Weighted clusters for a compass-type model on the J₁–J₂ diamond lattice, K = (−1, −1, −0.6)

Spins 1/2 with Pauli matrices σ = (X, Y, Z) sit on the infinite J₁–J₂ diamond lattice. Its 3D cell has two sites (A1, A2), and A2(0,0,−1) is A2 shifted by (0,0,−1) cells. Each cell's 16 bonds form three symmetry classes:
class 1, K₁ = −1: x-bonds A1–A2, A1–A2(0,0,−1); y-bonds A1–A2(1,0,0), A1–A2(0,1,0) (first neighbours, making a connected net)
class 2, K₂ = −1: x-bonds A1–A1(1,0,0), A1–A1(0,1,1), A2–A2(1,0,0), A2–A2(0,1,1); y-bonds A1–A1(0,1,0), A1–A1(1,0,1), A2–A2(0,1,0), A2–A2(1,0,1) (second neighbours, making separate nets)
class 3, K₃ = −0.6: x-bonds A1–A1(1,−1,0), A2–A2(1,−1,0); y-bonds A1–A1(0,0,1), A2–A2(0,0,1) (second neighbours, making sheets)
H = Σ K σᵞᵢσᵞⱼ counts each bond once. Here γ is the bond's own axis. Bound the ground-state energy per site, e.

Bounds are rounded outwards (lower ones down, upper ones up). Unless stated otherwise, gaps and percentages come from the printed numbers.

Let k₁, k₂, k₃ be the means of ⟨σᵞσᵞ⟩ over each class. Then e = −2k₁ − 4k₂ − 1.2 k₃. A symmetry that permutes the bonds' axes permutes X, Y and Z with them, by a rotation that includes time reversal if the permutation is odd. A site's half of its bonds splits by axis into anticommuting sums, with norms (3.6, 3.6) at A1. Their squares add, so e ≥ −√(3.6² + 3.6²) ≥ −5.0912.

Any state bounds e from above. These repeat a unit along the given cell vectors, perhaps with commuting or disjoint gates on top, so that interval arithmetic can evaluate them on the infinite lattice.
optimized unit | repeated by | e ≤
two unentangled spins | (1,0,0) (0,1,0) (0,0,1) | −3.6 + 10⁻⁶
two spins with 16 commuting gates exp(−iθSᶻSᶻ), one a bond, in local axes | (1,0,0) (0,1,0) (0,0,1) | −3.7167
one 16-site cluster | (2,−2,0) (1,1,0) (1,0,2) | −3.6565
one 16-site cluster joined by four 4-site gates | (2,−1,0) (1,0,2) (0,2,0) | −3.6787

For Anderson's cluster bound, spread one cell's total couplings, −4 for k₁, −8 for k₂ and −2.4 for k₃, over the matching terms in a cluster, to make an operator W. Averaged over its symmetry copies, ⟨W⟩ = 2e in the ground state, so e ≥ λ/2 for its lowest eigenvalue λ. The weights can be tuned, and other terms added with weights that cancel over equivalent places, since neither changes that average. These are five of 38 clusters tried with tuned weights, each the best trade-off of bound and simplicity in its size range, except IV, picked as a weaker contrast:
I, A1 with four of its 16 neighbours: A1, A2, A2(1,0,0), A2(0,1,0), A2(0,0,−1)
II, a class-1 bond with six of its 24 neighbours: A1, A2, A1(−1,0,0), A2(1,0,0), A1(0,−1,0), A2(0,1,0), A1(0,0,1), A2(0,0,−1)
III, a triangle with eight of its 30 neighbours: A1, A2, A1(0,0,1), A2(0,1,0), A2(1,0,1), A2(1,0,0), A2(0,1,1), A2(0,0,1), A2(0,0,−1), A1(−1,0,0), A1(0,−1,0)
IV, A1 with four of its 16 neighbours and six further sites: A1, A2, A2(1,0,0), A2(0,1,0), A2(0,0,−1), A2(1,1,0), A2(−1,0,−1), A2(0,−1,−1), A2(1,1,1), A1(1,1,1), A1(−1,−1,−1)
V, a triangle with ten of its 30 neighbours: A1, A2, A1(0,0,1), A2(0,1,0), A2(1,0,1), A2(1,0,0), A2(0,1,1), A1(1,0,1), A1(0,1,1), A2(0,0,1), A2(0,0,−1), A1(−1,0,0), A1(0,−1,0)

The table has certified lower bounds on e, with the number of free weights in brackets. The gap is from a row's best bound to the best trial state's energy, relative to that energy's magnitude, 3.7167.
cluster | sites | bonds by class | equal weights | tuned weights | added pair terms | added four-site terms | gap | seconds
I | 5 | 4+4+2 | −4.3477 | none free | none free | none free | 17% | <0.1
II | 8 | 7+8+4 | −4.2749 | −4.2346 (7) | −4.2203 (21) | not run | 14% | 0.6
III | 11 | 10+12+8 | −4.2776 | −4.0565 (13) | −3.9910 (51) | not run | 7.4% | 8
IV | 11 | 8+12+4 | −4.1686 | −4.0938 (4) | −4.0657 (19) | not run | 9.4% | 2
V | 13 | 14+16+9 | −4.0621 | −3.9880 (18) | −3.9546 (82)* | not run | 6.4% | 61
A * marks a search that stopped early. On V, tuned weights close 21% of the gap from −4.0621 and added pair terms 9.7%.

Number the sites of III from 1 to 11. Each row's terms share its weight evenly.
for | terms | equal weight | mean in a ground state of that W | tuned weight
k₁ | 1–2, 2–3 | −0.8 | 0.140 | −1.42
k₁ | 1–4, 3–5 | −0.8 | 0.883 | −0.28
k₁ | 1–6, 3–7 | −0.8 | 0.902 | −0.77
k₁ | 1–9, 3–8 | −0.8 | 0.192 | −0.67
k₁ | 2–10, 2–11 | −0.8 | 0.893 | −0.86
k₂ | 1–10, 3–11 | −4/3 | 0.277 | −1.11
k₂ | 1–11, 3–10 | −4/3 | 0.893 | −0.93
k₂ | 2–4, 2–5 | −4/3 | 0.893 | −1.82
k₂ | 2–6, 2–7 | −4/3 | 0.205 | −2.27
k₂ | 4–9, 5–8 | −4/3 | 0.318 | −0.97
k₂ | 6–9, 7–8 | −4/3 | 0.907 | −0.9
k₃ | 1–3 | −0.3 | 0.882 | −0.37
k₃ | 2–8, 2–9 | −0.6 | 0.882 | −0.79
k₃ | 4–6, 5–7 | −0.6 | 0.163 | −0.67
k₃ | 4–7, 5–6 | −0.6 | 0.902 | −0.37
k₃ | 10–11 | −0.3 | 0.197 | −0.2
Equal weights let k₂ be 0.205 on 2–6 but 0.907 on the equivalent 6–9. Tuning gives these two terms the weights −1.1 and −0.45, and both means become 0.586 in a mixture of the tuned W's lowest states. With these rounded weights, interval Cholesky factorization proves W ≥ −8.1130, so e ≥ −4.0565.

That optimum still tells apart operators that the lattice makes equivalent. Added terms equalize the sets (a), (b) and (c) in turn, each the best of up to four tried, using 13 of the 38 further free weights.
set | added terms | mean just before its turn | weight
(a) | Y₁Y₁₀, Y₃Y₁₁ | 0.592 | 0.19
(a) | X₃X₁₀, X₁X₁₁ | 0.544 | 0.16
(a) | X₂X₄, X₂X₅ | 0.490 | −0.73
(a) | Y₂Y₆, Y₂Y₇ | 0.536 | −0.46
(a) | Y₅Y₈, Y₄Y₉ | 0.660 | 0.51
(a) | X₇X₈, X₆X₉ | 0.578 | 0.33
(b) | Y₁Y₂, Y₂Y₃ | 0.501 | −0.31
(b) | X₁X₄, X₃X₅ | 0.535 | 0.11
(b) | X₁X₆, X₃X₇ | 0.559 | 0.47
(b) | Y₁Y₉, Y₃Y₈ | 0.521 | 0.22
(b) | X₂X₁₀, X₂X₁₁ | 0.483 | −0.49
(c) | X₁X₃ | 0.545 | 0.11
(c) | X₂X₈, X₂X₉ | 0.495 | −0.59
(c) | Y₄Y₆, Y₅Y₇ | 0.527 | 0.19
(c) | X₄X₇, X₅X₆ | 0.530 | 0.16
(c) | Y₁₀Y₁₁ | 0.552 | 0.13
The 16 earlier weights are now −1.8, −0.14, −0.47, −0.2, −1.39, −0.52, −0.46, −2.57, −2.79, −0.96, −0.7, −0.16, −1.59, −0.31, −0.17, −0.17. With this rounding, W ≥ −8.0071, so e ≥ −4.0036, a gain of 0.0529. With unrounded weights, the three steps bring 61%, 27% and 12% of the gain. The table's −3.9910 comes from a separate certificate, with all 51 free weights tuned to seven decimals.

The best lower bound is the table's entry for V with added pair terms, whose certificate isn't printed. So −3.9546 ≤ e ≤ −3.7167, which is 0.1167 to 0.3546 below the unentangled state's −3.6.
uncertified mean | optimum of cluster V | best trial state | difference × coefficient in e
k₁ | 0.5228 | 0.5189 | 0.0078
k₂ | 0.5651 | 0.5182 | 0.1876
k₃ | 0.5401 | 0.5050 | 0.0421
The last column adds up to 0.2375, which differs from cluster V's gap of 0.2379 as its optimum's means are only approximate.

Retuning cluster III, without added terms, at other values of K₃ gives these bounds, beside its uncertified means:
K₃ | e ≥ | k₁ | k₂ | k₃
−1.2 | −4.7220 | 0.53 | 0.57 | 0.57
−1 | −4.4957 | 0.53 | 0.58 | 0.56
−0.8 | −4.2736 | 0.53 | 0.58 | 0.55
−0.4 | −3.8457 | 0.54 | 0.59 | 0.52
−0.2 | −3.6432 | 0.54 | 0.59 | 0.49
0.2 | −3.2744 | 0.54 | 0.59 | 0.42
Used as a trial state at another K₃, the original ground state has energy e + (2k₃)(K₃ + 0.6), which can't be below that row's bound. Since e ≤ −3.7167, K₃ = 0.2 gives k₃ ≥ (−3.2744 + 3.7167)/1.6 ≥ 0.276 and K₃ = −1.2 gives k₃ ≤ (−4.7220 + 3.7167)/(−1.2) ≤ 0.838.